Free energy of the Blume–Capel model on a two-dimensional net with coordination 3, 4 and 6

The infinite net has sites A, B, C and D in each cell (x,y). The bonds are A–B, A–B(−1,0), A–C, A–C(−1,−1), A–D, A–D(0,−1), B–C, C–D and their translates, where a bare letter means cell 0. Each site has a spin σ = +1, 0 or −1. The Boltzmann weight has a factor (3/2)^(σᵢσⱼ) for each bond. Z sums these weights on a box of N sites with free boundaries. Bound p = lim (ln Z)/N, which is −βf per site.

Bounds are rounded outwards (lower ones down, upper ones up). Gaps and percentages come from the printed numbers.

Give the states +, 0, − independent probabilities (9/13, 3/13, 1/13) on A; (4/7, 2/7, 1/7) on B and D; (12/19, 5/19, 2/19) on C. By Gibbs–Bogoliubov, p is at least any state's entropy plus its mean log weight, here 0.8950 + (7/13) ln(3/2), so p ≥ 1.1133.

Order the sites by y, then x, then letter, and write the weight as a product of one factor W per site, which depends on that site and on a few earlier ones, its shield. Summing over the last site turns its W into a number R(shield), and so on backwards, so each site multiplies Z by between min R and max R. Moving a positive factor from some sites in one W to their translates in another leaves p unchanged, and can make R more even. Each site is numbered 0, and its shield 1, 2, … is the first k of its list, but always includes those before the semicolon, with which it interacts.
A: B(−1,0), D(0,−1), C(−1,−1); C(−1,0), C(0,−1), D(1,−1), C(1,−1)
B: A; C(0,−1), D(1,−1), C(1,−1), D(2,−1), C(−1,0), C(2,−1)
C: B, A; C(−1,0), C(0,−1), D(1,−1), C(−2,0), D(−1,0)
D: C, A; C(−1,0), C(−2,0), D(−1,0), C(−3,0), D(−2,0)
Shield states are listed up to reversing all spins.

With nothing moved, only the sites that interact with site 0 matter.
A: W = (3/2)^(σ₀σ₁ + σ₀σ₂ + σ₀σ₃), so R(+++) = 27/8 + 1 + 8/27 = 1009/216, R(++0) = R(+0+) = R(0++) = 9/4 + 1 + 4/9 = 133/36, R(+0−) = R(+−0) = R(0+−) = R(000) = 3, and otherwise R = 19/6.
B: W = (3/2)^(σ₀σ₁), so R(+) = 3/2 + 1 + 2/3 = 19/6, R(0) = 3.
C: W = (3/2)^(σ₀σ₁ + σ₀σ₂), so R(++) = 9/4 + 1 + 4/9 = 133/36, R(+0) = R(0+) = 3/2 + 1 + 2/3 = 19/6, R(+−) = R(00) = 3.
D: W = (3/2)^(σ₀σ₁ + σ₀σ₂), so R(++) = 9/4 + 1 + 4/9 = 133/36, R(+0) = R(0+) = 3/2 + 1 + 2/3 = 19/6, R(+−) = R(00) = 3.
Hence 3 × 3 × 3 × 3 ≤ e^(4p) ≤ 1009/216 × 19/6 × 133/36 × 133/36, and 1.098 ≤ p ≤ 1.327.

At k = 1, move factors from 1 of A to 0 of B; 3 of A to 0 of C; 2 of A to 0 of D; 1 of B to 0 of A; 2 of C to 0 of A; 1 of C to 0 of B; 1,2 of C to 0,1 of B and 1,2 of D to 0,2 of C.
A: W = (3/2)^(σ₀σ₁ + σ₀σ₂ + σ₀σ₃) · (15/16)^(σ₁² + σ₂² + σ₃²) · (10/9)^(σ₀²) · (11/10)^(σ₀²), so R(+++) = 3.399 + 0.824 + 0.298 = 4.521, R(++0) = R(+0+) = R(0++) = 2.417 + 0.879 + 0.477 = 3.773, R(++−) = R(+−+) = R(+−−) = 1.511 + 0.824 + 0.671 = 3.006, R(+00) = R(0+0) = R(00+) = 1.7188 + 0.9375 + 0.7639 ≈ 3.420, R(+0−) = R(+−0) = R(0+−) = 2×1.074 + 0.879 = 3.027, R(000) = 2×1.222 + 1 = 3.444.
B: W = (3/2)^(σ₀σ₁) · (16/15)^(σ₀²) · (9/10)^(σ₁²) · (17/16)^(σ₀²) · (8/7)^(σ₀σ₁), so R(+) = 1.749 + 0.900 + 0.595 = 3.244, R(0) = 2×1.1333 + 1 ≈ 3.267.
C: W = (3/2)^(σ₀σ₁ + σ₀σ₂) · (16/15)^(σ₀²) · (10/11)^(σ₂²) · (16/17)^(σ₁²) · (7/8)^(σ₁σ₂) · (9/8)^(σ₀σ₂), so R(++) = 2.0214 + 0.7487 + 0.3155 ≈ 3.086, R(+0) = 1.506 + 0.941 + 0.669 = 3.116, R(+−) = 0.927 + 0.978 + 1.173 = 3.078, R(0+) = 1.636 + 0.909 + 0.575 = 3.120, R(00) = 2×1.0667 + 1 ≈ 3.133.
D: W = (3/2)^(σ₀σ₁ + σ₀σ₂) · (16/15)^(σ₀²) · (8/9)^(σ₁σ₂), so R(++) = 2.1333 + 0.8889 + 0.4214 ≈ 3.444, R(+0) = R(0+) = 1.600 + 1 + 0.711 = 3.311, R(+−) = 2×1.200 + 1.125 = 3.525, R(00) = 2×1.0667 + 1 ≈ 3.133.
Hence, rounding outwards, 3.005 × 3.243 × 3.078 × 3.133 ≤ e^(4p) ≤ 4.522 × 3.267 × 3.134 × 3.525, and 1.135 ≤ p ≤ 1.274.

At k = 4, move factors from 3 of A to 0 of C; 2 of A to 0 of D; 2 of C to 0 of A; 1,2 of A to 0,3 of B; 1,3 of A to 0,2 of B; 2,3 of A to 0,3 of D; 1,2 of C to 0,1 of B and 1,2 of D to 0,2 of C.
A: W = (3/2)^(σ₀σ₁ + σ₀σ₂ + σ₀σ₃) · (17/18)^(σ₂² + σ₃²) · (11/10)^(σ₀²) · (9/10)^(σ₁σ₂ + σ₁σ₃ + σ₂σ₃). The 41 sums run from R(0+−+) = 2×1.090 + 0.991 = 3.171 to R(+00+) = 1.650 + 1 + 0.733 = 3.383.
B: W = (3/2)^(σ₀σ₁) · (10/9)^(σ₀σ₂ + σ₀σ₃) · (8/7)^(σ₀σ₁). The 41 sums run from R(0+−+) = 3 = 3.000 to R(++++) = 2.116 + 1 + 0.473 = 3.589.
C: W = (3/2)^(σ₀σ₁ + σ₀σ₂) · (18/17)^(σ₀²) · (10/11)^(σ₂²) · (7/8)^(−σ₀σ₂ + σ₁σ₂). The 41 sums run from R(00++) = 2×1.059 + 1 = 3.118 to R(+0++) = 1.588 + 1 + 0.706 = 3.294.
D: W = (3/2)^(σ₀σ₁ + σ₀σ₂) · (18/17)^(σ₀²) · (10/9)^(σ₀σ₃) · (7/8)^(σ₁σ₂). The 41 sums run from R(000+) = 2×1.059 + 1 = 3.118 to R(+−++) = 1.34454 + 1.14286 + 1.08908 ≈ 3.576.
Hence, rounding outwards, 3.171 × 3.000 × 3.117 × 3.117 ≤ e^(4p) ≤ 3.384 × 3.589 × 3.295 × 3.577, and 1.131 ≤ p ≤ 1.241.

Next, arbitrary moved factors are optimized for each side separately, the lower one by a local search. The upper bound is then the Markov entropy decomposition, which replaces the entropy per site by that of a site given its shield. Gaps are relative to Δ = p − 1.0986, the gain over uniformly random states, which is 0.0910 at the midpoint of the best bounds.
k | shield states | p ≥ | p ≤ | gap/Δ | time
1 | 26 | 1.159 | 1.241 | 90% | 0.1 s
2 | 29 | 1.160 | 1.223 | 69% | 0.2 s
3 | 56 | 1.173 | 1.206 | 36% | 0.2 s
4 | 164 | 1.176 | 1.203 | 30% | 0.2 s
5 | 488 | 1.180 | 1.199 | 21% | 0.7 s
6 | 1,460 | 1.1869 | 1.1921 | 5.7% | 4 s
7 | 4,376 | 1.1873 | 1.1918 | 4.9% | 15 s

The Bethe approximation, 1.1758, lies 13% of Δ below the best lower bound. At k = 5, the upper bound is 1.327 with nothing moved, 1.267 with one-site factors, 1.200 with pairs and 1.199 with triples, as with all factors.

The local distribution that attains the k = 7 upper bound has, uncertified, ⟨σᵢσⱼ⟩ = 0.277 and ⟨σᵢ²⟩ = 0.732, against 0.269 and 0.734 in the product state. With an added weight w^(σᵢ²) for each site, the bounds on p are these.
w | product state ≥ | k = 5 ≥ | k = 5 ≤
4/5 | 0.957 | 1.025 | 1.040
7/8 | 1.018 | 1.086 | 1.102
10/11 | 1.044 | 1.112 | 1.130
1 | 1.113 | 1.180 | 1.199
11/10 | 1.185 | 1.249 | 1.270
8/7 | 1.214 | 1.278 | 1.299
5/4 | 1.285 | 1.345 | 1.369